Casimir bounds for Cu₉Ni₂ as an 11-site fragment of the face-centred cubic lattice

Sites 1, 2, 3, 4, 6, 8, 9, 10, 11 are Cu²⁺ (s = 1/2); sites 5, 7 are Ni²⁺ (s = 1). H = Σ J Sᵢ·Sⱼ over 18 bonds (model values, cm⁻¹):
J = 60 on 1–2, 2–6, 3–4, 3–6, 6–9, 6–10, 8–9, 10–11
J = 40 on 1–5, 2–5, 3–7, 4–7, 5–6, 5–8, 5–9, 6–7, 7–10, 7–11
Bound E₀, the lowest of its 4608 energies, by splitting H into solvable pieces.

Bounds are rounded outwards (lower ones down, upper ones up). Gaps, the slack and its shares come from the printed numbers.

If H is a sum of pieces, E₀ is at least the sum of their lowest eigenvalues. S(A) sums the spins on the sites A, so S(A)² = Σ s(s+1) + 2Σ Sᵢ·Sⱼ. Two such spins of sizes a and b, coupled to c (written a ⊗ b → c), have S(A)·S(B) = [c(c+1) − a(a+1) − b(b+1)]/2. Images are under the 8 symmetries generated by (3 10)(4 11) and (1 4)(2 3)(5 7)(8 11)(9 10).

Minimizing each bond, E₀ ≥ −8×60×(1/2)×(1/2 + 1) − 10×40×(1/2)×(1 + 1) = −760. That would need S₆·S(2,3,5,7,9,10) = −4×0.75 − 2×1 = −5, below its minimum −2.5.

A star is a site with some of its neighbours. A linear program shares the couplings among stars:
  30 S₆·S(2,3,5,7,9,10) ≥ −30×(1/2)×(4 + 1) = −75
  10 S₅·S(1,2,6,8,9) ≥ −10×1×(5/2 + 1) = −35; likewise S₇·S(3,4,6,10,11)
  30 S₂·S(1,5,6) ≥ −30×(1/2)×(2 + 1) = −45; likewise S₃·S(4,6,7), S₉·S(5,6,8) and S₁₀·S(6,7,11)
  30 S₁·S(2,5) ≥ −30×(1/2)×(3/2 + 1) = −37.5; likewise S₄·S(3,7), S₈·S(5,9) and S₁₁·S(7,10)
Pairs in several pieces get their full J: 2×30 = 60 on 1–2, 2–6; 30 + 10 = 40 on 1–5, 2–5, 5–6 (and pairs equivalent by symmetry). So E₀ ≥ −75 − 2×35 − 4×45 − 4×37.5 = −475. No weights do better: ⟨Sᵢ·Sⱼ⟩ = −0.4375 on 1–2, 3–4, 8–9, 10–11; −0.8125 on 1–5, 4–7, 5–8, 7–11; −0.6875 on 2–5, 3–7, 5–9, 7–10; −0.375 on 2–6, 3–6, 6–9, 6–10; −0.5 on 5–6, 6–7 obeys all such inequalities at this energy. But it makes S(1,2,5)² = 3.5 + 2×(−0.4375 − 0.8125 − 0.6875) = −0.375, below its minimum 0.

Adding triangles:
  40 S₆·S(2,3,5,7,9,10) ≥ −40×(1/2)×(4 + 1) = −100
  20 S(1,2,5)² ≥ 0; likewise S(3,4,7)², S(5,8,9)² and S(7,10,11)²
  20 S₂·S(1,6) ≥ −20×(1/2)×(1 + 1) = −20; likewise S₃·S(4,6), S₉·S(6,8) and S₁₀·S(6,11)
Pairs in several pieces get their full J: 40 + 20 = 60 on 1–2, 2–6 (and pairs equivalent by symmetry). Subtract the squares' s(s+1) terms, 160×0.75 + 80×2 = 280. So E₀ ≥ −100 − 4×20 − 280 = −460. Bicliques such as S(1,6)·S(2,5) gain nothing.

S(A)², S(B)² and S(A)·S(B) commute, so mixed pieces are solvable too, bonded or not:
  10.6 S₆·S(2,3,5,7,9,10) + 1.2 S(2,3,5,7,9,10)² is least at 1/2 ⊗ 2 → 3/2: 10.6×(−1.5) + 1.2×6 = −8.7
  −0.6 S(2,5)·S(3,6,7,10) + 0.1 S(2,5)² + 0.8 S(3,6,7,10)² is least at 3/2 ⊗ 1/2 → 2: −0.6×0.75 + 0.1×3.75 + 0.8×0.75 = 0.525 [4 images]
  24.2 S₆·S(2,3,5,9,10) + 2.1 S(2,3,5,9,10)² is least at 1/2 ⊗ 2 → 3/2: 24.2×(−1.5) + 2.1×6 = −23.7 [2 images]
  −4.8 S₂·S(3,6,7,10) + 0.8 S(3,6,7,10)² is least at 1/2 ⊗ 3/2 → 2: −4.8×0.75 + 0.8×3.75 = −0.6 [4 images]
  19.8 S₁·S(2,5) + 3.3 S(2,5)² is least at 1/2 ⊗ 3/2 → 1: 19.8×(−1.25) + 3.3×3.75 = −12.375 [4 images]
  20.2 S₅·S(1,2) + 20.1 S(1,2)² is least at 1 ⊗ 1 → 0: 20.2×(−2) + 20.1×2 = −0.2 [4 images]
  −17.2 S₂·S₉ ≥ −17.2×(1/2)×(1/2) = −4.3; likewise S₃·S₁₀
Pairs in several pieces get their full J: 40.2 + 19.8 = 60 on 1–2; 20.2 + 19.8 = 40 on 1–5; 2×4.2 + 2.4 − 2×0.6 − 2×4.8 = 0 on 2–3; 20.2 + 6.6 + 4.2 + 2.4 + 4×1.6 + 0.2 = 40 on 2–5; 2×24.2 + 10.6 + 4×1.6 − 0.6 − 4.8 = 60 on 2–6; 4.2 + 2.4 − 3×0.6 − 4.8 = 0 on 2–7; 2×4.2 + 2.4 + 4×1.6 − 17.2 = 0 on 2–9; 24.2 + 10.6 + 4×1.6 − 2×0.6 = 40 on 5–6; 2.4 − 4×0.6 = 0 on 5–7 (and pairs equivalent by symmetry). Subtract the squares' s(s+1) terms, 215.2×0.75 + 26.6×2 = 214.6. So E₀ ≥ −8.7 + 4×0.525 − 2×23.7 − 4×0.6 − 4×12.375 − 4×0.2 − 2×4.3 − 214.6 = −329.9.

Any state's mean energy bounds E₀ from above. A collinear state with 2, 3, 5, 7, 9, 10 down frustrates 2–5, 3–7, 5–9, 7–10 and gives −6×20 − 8×15 + 4×20 = −160. In a coupled state Sᵢ acts as gᵢS(A) (projection theorem), with g = 1 at first. Joining A to B adds the energy K times the product S(A)·S(B), where K = Σ J gᵢgⱼ over the bonds between them:
  Align S(1,2) to 1: g = 1/2, inner bonds 60×0.25 = 15.
  Align S(4,6) to 1: g = 1/2.
  S₈ with S₉, 1/2 ⊗ 1/2 → 0: product (0 − 0.75 − 0.75)/2 = −0.75, K = 60, energy −45.
  S₃ with S(4,6), 1/2 ⊗ 1 → 1/2: product (0.75 − 0.75 − 2)/2 = −1, K = 2×60×(1/2) = 60, energy −60; g scales by (0.75 − 1)/0.75 = −1/3 and 4/3.
  S(1,2) with S₅, 1 ⊗ 1 → 0: product (0 − 2 − 2)/2 = −2, K = 2×40×(1/2) = 40, energy −80.
  S(3,4,6) with S₁₁, 1/2 ⊗ 1/2 → 1: product (2 − 0.75 − 0.75)/2 = 0.25, K = 0, energy 0; g scales by 1/2 and 1/2.
  S(3,4,6,11) with S₁₀, 1 ⊗ 1/2 → 1/2: product (0.75 − 2 − 0.75)/2 = −1, K = 60×(1/3) + 60×(1/2) = 50, energy −50; g scales by (2 − 1)/0.75 = 4/3 and −1/3.
  S(3,4,6,10,11) with S₇, 1/2 ⊗ 1 → 1/2: product (0.75 − 0.75 − 2)/2 = −1, K = 40×(−2/9) + 2×40×(4/9) + 40×(−1/3) + 40×(2/3) = 40, energy −40.
So E₀ ≤ 15 − 45 − 60 − 80 − 50 − 40 = −260, with S = 1/2 carried by S(3,4,6,7,10,11).

method | certified E₀ | relative gap to −283.20
18 bonds | ≥ −760.00 | 168%
+ 129 stars | ≥ −475.00 | 68%
+ 8 triangles | ≥ −460.00 | 62%
+ 6 bicliques | ≥ −460.00 | 62%
21 pieces as above | ≥ −329.90 | 16%
best mixed pieces found on pairs, ≤ 6 connected sites, stars or bicliques (<0.1 s) | ≥ −326.90 | 15%
SDP, ⟨O†O⟩ ≥ 0 for O linear in the spins (15 moments, <0.1 s) | ≥ −473.83 | 67%
SDP, O quadratic (210 moments, 0.2 s) | ≥ −296.16 | 4.6%
collinear | ≤ −160.00 | 44%
coupled | ≤ −260.00 | 8.2%
diagonalization (blocks ≤ 290, <0.1 s) | −283.21 to −283.20 | 0

Uncertified ⟨Sᵢ·Sⱼ⟩, averaged over images, in the ground state (coupled state in brackets): −0.380 (−0.375) on 1–2, −0.451 (−0.528) on 1–5, −0.217 (−0.111) on 2–5, −0.282 (−0.208) on 2–6, −0.219 (−0.222) on 5–6. The last split's slack, −283.2 + 329.9 = 46.7, divides among its pieces by how far their means in that state (from unrounded correlations) exceed their minima:
piece | mean | minimum | share with images
19.8 S₁·S(2,5) + 3.3 S(2,5)² | −8.8 | −12.375 | 31%
−4.8 S₂·S(3,6,7,10) + 0.8 S(3,6,7,10)² | 1.7 | −0.6 | 20%
24.2 S₆·S(2,3,5,9,10) + 2.1 S(2,3,5,9,10)² | −19.8 | −23.7 | 17%
20.2 S₅·S(1,2) + 20.1 S(1,2)² | 1.37 | −0.2 | 13%
−0.6 S(2,5)·S(3,6,7,10) + 0.1 S(2,5)² + 0.8 S(3,6,7,10)² | 1.95 | 0.525 | 12%
−17.2 S₂·S₉ | −3.34 | −4.3 | 4%
10.6 S₆·S(2,3,5,7,9,10) + 1.2 S(2,3,5,7,9,10)² | −7.2 | −8.7 | 3%

Diagonalization finds S = 1/2 for the ground state. It puts other total spins, led by 3/2, above −277.16, so at least 6.04 cm⁻¹ higher.